A sum of squares for a compass model on an infinite chain of period three

Each site has a spin ½ with Pauli matrices X, Y, Z, and a string is a product of these. H is the sum of h over all shifts of the site numbers by multiples of 3. Enclose the ground-state energy per cell, e₀, for
  (a) h = −Y₁Y₂ − Z₂Z₃ − X₃X₄
  (b) h = −Z₁Z₂ − 2Y₂Y₃ − 2X₃X₄
  (c) h = Z₁Z₂ + Y₂Y₃ − 2X₃X₄

Bounds are rounded outwards (lower ones down, upper ones up). Unless stated otherwise, percentages come from the rounded numbers as printed.

(a) Giving each term its own lowest eigenvalue, e₀ ≥ −3. The aim is to write the energy as a constant plus squares A†A, whose means cannot be negative. H is unchanged by shifts. Average the ground state over them, and write ≃ between operators that then have equal means. In A†A, two strings with real coefficients leave a cross term only if they commute, and a relative factor i reverses that. Take
  A₁ = 2 − 3X₃X₄ + iY₁X₂Z₃ + 2iX₃Z₄Y₅
    A₁†A₁ = 18 − 12X₃X₄ − 6Y₁X₂Y₃X₄ − 12Y₄Y₅ ≃ 18 − 12X₃X₄ − 6Y₁X₂Y₃X₄ − 12Y₁Y₂
  A₂ = 2 − 2Z₂Z₃ − X₃X₄ − iY₁X₂Z₃
    A₂†A₂ = 10 − 8Z₂Z₃ − 4X₃X₄ − 4Y₁Y₂ + 2Y₁X₂Y₃X₄
Let W = A₁†A₁ + 3A₂†A₂, and compare it with the energy term by term:
operator | coefficient in W | in 24h
Y₁Y₂ | −12 + 3·(−4) = −24 | −24
Z₂Z₃ | 3·(−8) = −24 | −24
X₃X₄ | −12 + 3·(−4) = −24 | −24
Y₁X₂Y₃X₄ | −6 + 3·2 = 0 | 0
1 | 18 + 3·10 = 48 | 0
So 24h ≃ W − 48. As ⟨W⟩ ≥ 0, e₀ ≥ −2.

For an upper bound, take these blocks side by side (unnormalized, with Z = 1 on ↑), repeated every six sites:
  5|↑↑⟩ − 3|↑↓⟩ + 3i|↓↑⟩ − 5i|↓↓⟩ on sites 2 and 3, with ⟨Y₂⟩ = 15/17, ⟨X₃⟩ = −15/17, ⟨Z₂Z₃⟩ = 8/17
  |↑↑⟩ + 4|↑↓⟩ + |↓↑⟩ − 4|↓↓⟩ on sites 4 and 5, with ⟨X₄⟩ = ⟨Z₅⟩ = −15/17, ⟨Y₄Y₅⟩ = 8/17
  |↑↑⟩ − i|↑↓⟩ − 4i|↓↑⟩ + 4|↓↓⟩ on sites 6 and 7, with ⟨Z₆⟩ = −15/17, ⟨Y₇⟩ = 15/17, ⟨X₆X₇⟩ = 8/17
A term's mean is the product of its parts' means in the blocks. The terms of h and of its shift by 3 give e₀ ≤ [−(15/17)·(15/17) − 8/17 − (−15/17)·(−15/17) − 8/17 − (−15/17)·(−15/17) − 8/17]/2 = −1083/578 ≤ −1.8737.

Hence −2 ≤ e₀ ≤ −1.8737, a gap of 6.7% of the trial energy's depth below the spectrum's mean (at 0). A ring of 12 sites gives −1.932 (uncertified). Of the unrounded lower bound's slack in that ring, in shares rounded to add up, the squares in turn hold 69%, 31%.

(b) Term by term, e₀ ≥ −5. Average as before. Take
  A₁ = 5 − 6Y₂Y₃ + 3iZ₁X₂Y₃ + 3iX₃Y₄Z₅
    A₁†A₁ = 79 − 60Y₂Y₃ − 36Z₁Z₂ − 36Y₂Z₃Y₄Z₅
  A₂ = 9 − 10X₃X₄ − 3Z₄Z₅ + 6iY₂Z₃X₄
    A₂†A₂ = 226 − 180X₃X₄ − 54Z₄Z₅ − 120Y₂Y₃ + 36Y₂Z₃Y₄Z₅ ≃ 226 − 180X₃X₄ − 54Z₁Z₂ − 120Y₂Y₃ + 36Y₂Z₃Y₄Z₅
Let W = A₁†A₁ + A₂†A₂:
operator | in W | in 90h
Z₁Z₂ | −36 − 54 = −90 | −90
Y₂Y₃ | −60 − 120 = −180 | −180
X₃X₄ | −180 | −180
Y₂Z₃Y₄Z₅ | −36 + 36 = 0 | 0
1 | 79 + 226 = 305 | 0
So 90h ≃ W − 305. Thus e₀ ≥ −61/18 ≥ −3.3889.

For an upper bound, start from the uniform mixture with Y₂Y₃ = Z₄Z₅ = X₆X₇ = 1, repeated every six sites. With c = cos θ and s = sin θ, U = exp(iθG/2) has U†PU = cP + i·sPG if P anticommutes with G. Apply U, with all its repeats, in turn for
  G = Y₅Z₆X₇, c₁ = 4/5, s₁ = −3/5
  G = Y₂Z₃X₄, c₂ = 4/5, s₂ = 3/5
  G = X₆Y₇Z₈, c₃ = 40/41, s₃ = 9/41
Only products of the fixed strings have nonzero means in the starting state, so ⟨Z₁Z₂⟩ = c₁s₃ = 36/205, ⟨Y₂Y₃⟩ = c₂c₃ = 32/41, ⟨X₃X₄⟩ = s₂ = 3/5, ⟨Z₄Z₅⟩ = c₁c₂ = 16/25, ⟨Y₅Y₆⟩ = −s₁c₃ = 24/41, ⟨X₆X₇⟩ = c₁c₃ = 32/41. The terms of h and of its shift by 3 give e₀ ≤ [−36/205 − 2·(32/41) − 2·(3/5) − 16/25 − 2·(24/41) − 2·(32/41)]/2 = −3233/1025 ≤ −3.1541.

Hence −3.3889 ≤ e₀ ≤ −3.1541, a gap of 7.4% of the trial energy's depth below the spectrum's mean (at 0). A ring of 12 sites gives −3.275. The squares hold 79%, 21%.

(c) Term by term, e₀ ≥ −4. Average as before. Take
  A₁ = 4 − 5X₃X₄ − iZ₁X₂Y₃ + 3iX₃Y₄Z₅
    A₁†A₁ = 51 − 40X₃X₄ − 10Z₁X₂Z₃X₄ + 30Z₄Z₅ ≃ 51 − 40X₃X₄ − 10Z₁X₂Z₃X₄ + 30Z₁Z₂
  A₂ = 3Y₂ + 4Y₃ + iZ₁X₂ + 3iZ₃X₄
    A₂†A₂ = 35 + 24Y₂Y₃ + 6Z₁Z₂ − 24X₃X₄ + 6Z₁X₂Z₃X₄
Let W = 3A₁†A₁ + 5A₂†A₂:
operator | in W | in 120h
Z₁Z₂ | 3·30 + 5·6 = 120 | 120
Y₂Y₃ | 5·24 = 120 | 120
X₃X₄ | 3·(−40) + 5·(−24) = −240 | −240
Z₁X₂Z₃X₄ | 3·(−10) + 5·6 = 0 | 0
1 | 3·51 + 5·35 = 328 | 0
So 120h ≃ W − 328. Thus e₀ ≥ −41/15 ≥ −2.7334.

For an upper bound, take the state, repeated every three sites:
  |↑↑↑⟩ − |↑↓↑⟩ + 3|↓↑↑⟩ + 2|↓↑↓⟩ + 3|↓↓↑⟩ + 2|↓↓↓⟩ on sites 2, 3 and 4, with ⟨Z₂⟩ = −6/7, ⟨Z₄⟩ = 3/7, ⟨Y₂Y₃⟩ = −3/7, ⟨X₃X₄⟩ = 6/7
This gives ⟨h⟩ = (3/7)·(−6/7) − 3/7 − 2·(6/7) = −123/49 ≤ −2.5102.

Hence −2.7334 ≤ e₀ ≤ −2.5102, a gap of 8.9% of the trial energy's depth below the spectrum's mean (at 0). A ring of 12 sites gives −2.658. The squares hold 59%, 41%.